Onsager's bound for 24 fermions with four internal states around a charge 24

In atomic units and in the continuum, 24 fermions of unit mass, each with four internal states, around a fixed charge 24 have H = Σ (pᵢ²/2 − 24/rᵢ) + Σ 1/rᵢⱼ, with 276 pairs. Bound the lowest energy E.

Final and intermediate bounds are rounded outwards (lower ones down, upper ones up), with their coefficients rounded in the safe direction. Gaps and percentages come from the printed numbers.

1. Bare shells. The repulsion is positive and can be dropped. The levels −288/n², with 4n² places each, fill as 4, 16, 4, so E ≥ −288·(4 + 16/4 + 4/9) = −2432.

2. Screened shells. Let v = δ/(e^(δr) − 1). Lowering the centrifugal 1/r² to v² + δv makes −24v solvable (Eckart), with levels −(24/n − nδ/2)²/2 for all ℓ < n. Once n²δ ≥ 48 a level counts as 0, which is higher. Their filled sum is at least
S = −2(24 − δ/2)² − 8(12 − δ)² = −2304 + 240δ − 17δ²/2, if δ ≥ 16/3, which unbinds n = 3 and leaves 4 of the 24 at zero energy.
A cloud with potential Q(1/r − v) turns p²/2 − 24/r into Q/24 of the screened operator plus 1 − Q/24 of the bare one, and each is filled separately.

3. One kernel for everything. The kernel w = 1/r − v has a positive Fourier transform (Mathieu's inequality), and w(0) = δ/2. So the w-energy of 24 unit charges and a central −Q, self-energies included, isn't negative: Σ 1/rᵢⱼ ≥ QΣ w(rᵢ) − (24 + Q²)δ/4. Here and below, the rows show the best Q from a scan of integers, and a few others.
Q = 12: E ≥ (1/2)S − (1/2)·2432 − (24/4 + 144/4)δ ≥ −2368 + 78δ − 4.25δ², at least −2011 for δ = 9.2.
Q = 16: E ≥ (2/3)S − (1/3)·2432 − (24/4 + 256/4)δ ≥ −2347 + 90δ − 5.667δ², at least −1990 for δ = 7.9.
Q = 24: E ≥ S − (24/4 + 576/4)δ ≥ −2304 + 90δ − 8.5δ², at least −2066 for δ = 5.4.

4. Onsager's inequality. The kernel (1 − e^(−μr))/r < 1/r is positive definite, and completing its square about a potential u(r)/r with u(0) = 0 gives Σ 1/rᵢⱼ ≥ Σ u(rᵢ)/rᵢ − ½∫(u′² + u″²/μ²)dr − 12μ. For u = Q(1 − rv) the integral term is Q²(δ + δ³/(5μ²))(15 − π²)/36, and (15 − π²)/36 < 1/7. The best μ/δ is near (Q²/210)^(1/3).
Q = 12, μ = 0.88δ: E ≥ (1/2)S − (1/2)·2432 − (144/7 + 144/(35·0.88²) + 24·0.88/2)δ ≥ −2368 + 83.55δ − 4.25δ², at least −1958 for δ = 9.8.
Q = 18, μ = 1.2δ: E ≥ (3/4)S − (1/4)·2432 − (324/7 + 324/(35·1.2²) + 24·1.2/2)δ ≥ −2336 + 112.8δ − 6.375δ², at least −1838 for δ = 8.8.
Q = 24, μ = 1.4δ: E ≥ S − (576/7 + 576/(35·1.4²) + 24·1.4/2)δ ≥ −2304 + 132.5δ − 8.5δ², at least −1788 for δ = 7.8.

5. A trial state. For this bound, take the filling 1s⁴ 2p¹² 2s⁴ 3d⁴, which needn't be the atom's own. Average over determinants and drop exchange. By Newton's theorem each pair repels by at most ⟨1/r⟩ of its later member, so each subshell sees a point charge Z* and can be hydrogenic. Within a nodeless one there is a further factor 1 − C(4n, 2n)/16ⁿ, at most 5/8 for 1s, 0.73 for 2p and 0.78 for 3d. Some combination of hydrogenic 1s and 2s is orthogonal to the 1s already chosen, and serves as 2s with energy at most −Z*²/8.
1s⁴: Z* = 24 − 1.5·5/8 = 23.0625, energy −4·23.0625²/2 ≤ −1063
2p¹²: Z* = 24 − 4 − 5.5·0.73 = 15.985, energy −12·15.985²/8 ≤ −383
2s⁴: Z* = 24 − 16 − 1.5 = 6.5, energy −4·6.5²/8 ≤ −21
3d⁴: Z* = 24 − 20 − 1.5·0.78 = 2.83, energy −4·2.83²/18 ≤ −1.7
The sum is −1468.7, and rounding up, E ≤ −1468.

Result: −1788 ≤ E ≤ −1468. Relative to the trial state's total binding, 1468, the gaps are 65.7% (no repulsion), 35.6% (Onsager, one kernel) and 21.8% (Onsager). Screening with Q = 24 closes 66.8% of the first gap.

Uncertified slack: at Q = 24 and δ = 7.8 the true one-particle levels are 1s⁴ −202.0, 2s⁴ −8.8, 2p¹² −4.8, with 4 left near zero. They sum to about −901, against S ≈ −949, so step 2 loses 48. A numerical mean field with exchange gives −1534, which is 66 below the trial bound. That leaves 206 of the gap 320 to Onsager's step and that estimate's own error.

Second case. 24 fermions of unit mass, each with four internal states, around a fixed charge 27 have H = Σ (pᵢ²/2 − 27/rᵢ) + Σ 1/rᵢⱼ, with 276 pairs.

1. Bare shells. The levels −729/(2n²), with 4n² places each, fill as 4, 16, 4, so E ≥ −(729/2)·(4 + 16/4 + 4/9) = −3078.

2. Screened shells. Their filled sum is at least
S = −2(27 − δ/2)² − 8(27/2 − δ)² = −2916 + 270δ − 17δ²/2, if δ ≥ 6, which unbinds n = 3 and leaves 4 of the 24 at zero energy.

3. Onsager's inequality. The kernel (1 − e^(−μr))/r < 1/r is positive definite, and completing its square about a potential u(r)/r with u(0) = 0 gives Σ 1/rᵢⱼ ≥ Σ u(rᵢ)/rᵢ − ½∫(u′² + u″²/μ²)dr − 12μ. The best μ/δ is near (Q²/210)^(1/3).
Q = 12, μ = 0.88δ: E ≥ (4/9)S − (5/9)·3078 − (144/7 + 144/(35·0.88²) + 24·0.88/2)δ ≥ −3006 + 83.55δ − 3.778δ², at least −2545 for δ = 11.
Q = 18, μ = 1.2δ: E ≥ (2/3)S − (1/3)·3078 − (324/7 + 324/(35·1.2²) + 24·1.2/2)δ ≥ −2970 + 112.8δ − 5.667δ², at least −2409 for δ = 10.
Q = 24, μ = 1.4δ: E ≥ (8/9)S − (1/9)·3078 − (576/7 + 576/(35·1.4²) + 24·1.4/2)δ ≥ −2934 + 132.5δ − 7.556δ², at least −2354 for δ = 8.8.
Q = 26, μ = 1.5δ: E ≥ (26/27)S − (1/27)·3078 − (676/7 + 676/(35·1.5²) + 24·1.5/2)δ ≥ −2922 + 136.8δ − 8.186δ², at least −2351 for δ = 8.4.

4. A trial state.
1s⁴: Z* = 27 − 1.5·5/8 = 26.0625, energy −4·26.0625²/2 ≤ −1358
2p¹²: Z* = 27 − 4 − 5.5·0.73 = 18.985, energy −12·18.985²/8 ≤ −540
2s⁴: Z* = 27 − 16 − 1.5 = 9.5, energy −4·9.5²/8 ≤ −45
3d⁴: Z* = 27 − 20 − 1.5·0.78 = 5.83, energy −4·5.83²/18 ≤ −7.5
The sum is −1950.5, and rounding up, E ≤ −1950.

Result: −2351 ≤ E ≤ −1950. Relative to the trial state's total binding, 1950, the gaps are 57.8% (no repulsion) and 20.6% (Onsager). Screening with Q = 26 closes 64.5% of the first gap.

Uncertified slack: at Q = 26 and δ = 8.4 the true one-particle levels are 1s⁴ −263.8, 2s⁴ −15.8, 2p¹² −11.1, 3s⁴ −0.29. They sum to about −1253, against (26/27)S − (1/27)·3078 ≈ −1316, so step 2 loses 63. A numerical mean field with exchange gives −2040, which is 90 below the trial bound. That leaves 248 of the gap 401 to Onsager's step and that estimate's own error.